Quantum Max Cut on a ring of 5 with second-neighbour bonds

On 5 qubits, hᵢⱼ = (1 − SWAPᵢⱼ)/2 projects on a singlet. Bound the top eigenvalue λ of Σ hᵢⱼ over the 10 edges 1–2, 1–3, 1–4, 1–5, 2–3, 2–4, 2–5, 3–4, 3–5, 4–5.

Bounds are rounded outwards (lower ones down, upper ones up). Percentages come from the printed bounds, and the share of λ that the matching achieves is rounded down.

Any state's score bounds λ from below. A maximum cut, {1,4,5} | {2,3}, misses 1–4, 1–5, 2–3, 4–5, and scores 6/2 as a product state. Singlets on the matching 1–5, 2–4 leave 1/4 on the other edges, and score 2 + 8/4 = 4.

From above, a star of d edges has Σh ≤ (d+1)/2, so the positive parts of 2⟨h⟩ − 1 form a fractional matching. Its dual, yᵢ + yⱼ ≥ 1 with y = 1/2 on every vertex, gives λ ≤ (10 + 2.5)/2 = 6.25.

Squares of Hermitian operators are nonnegative, and expand by h² = h and {hᵢⱼ, hᵢₖ} = (hᵢⱼ + hᵢₖ − hⱼₖ)/2. Images are under the 120 symmetries generated by (4 5), (3 4), (1 2) and (2 3).
  (7 − 4(h₁₂ + h₁₃ + h₁₄ + h₁₅))² = 49 − 16(h₁₂ + h₁₃ + h₁₄ + h₁₅) − 8(h₂₃ + h₂₄ + h₂₅ + h₃₄ + h₃₅ + h₄₅), weight 1, 5 images
The weighted sum is ≥ 0, with constant 5×49 = 245. Each coefficient of −h should reach 56:
  10 edges like 1–2: 2×16 + 3×8 = 56
So λ ≤ 245/56 = 4.375.

Diagonalization certifies 3.99999 ≤ λ ≤ 4.00001. Measured from the lower end, the stars are 56% off and these squares 9.4%. At level k of a hierarchy, a semidefinite program finds the best sum of squares of degree-k polynomials in Paulis or swaps:
  Pauli level 1 (1 moment): λ ≤ 4.3751, 9.4% off
  swap level 1 (2 moments): λ ≤ 4.3751, 9.4% off
  Pauli level 2 (2 moments): λ ≤ 4.3751, 9.4% off
  swap level 2 (2 moments): λ ≤ 4.00001, <0.001% off

Uncertified ⟨h⟩ at swap level 1 (in brackets, one of several top eigenstates, symmetrized), for one edge of each symmetry class: 0.44 (0.40) on 1–2. The relaxation puts 4.375 on the 10 pairs within {1…5}, where a total spin ≥ 1/2 allows (5 − 1)(5 + 3)/8 = 4. That constraint alone gives 4.00001, closing over 99% of the gap.

Total spin 5/2 scores 0. For each lower total spin S, the top eigenvalue, and its bound from swap level 1 with ⟨hS²⟩ = S(S+1)⟨h⟩ imposed:
  S = 3/2, irrep [4,1], dimension 5 − 1 = 4: 2.5; bound 2.501
  S = 1/2, irrep [3,2], dimension 10 − 5 = 5: 4; bound 4.001
Only S = 1/2 has a bound reaching λ.

By the printed squares alone, the matching achieves 4/4.375 ≥ 91.4% of λ.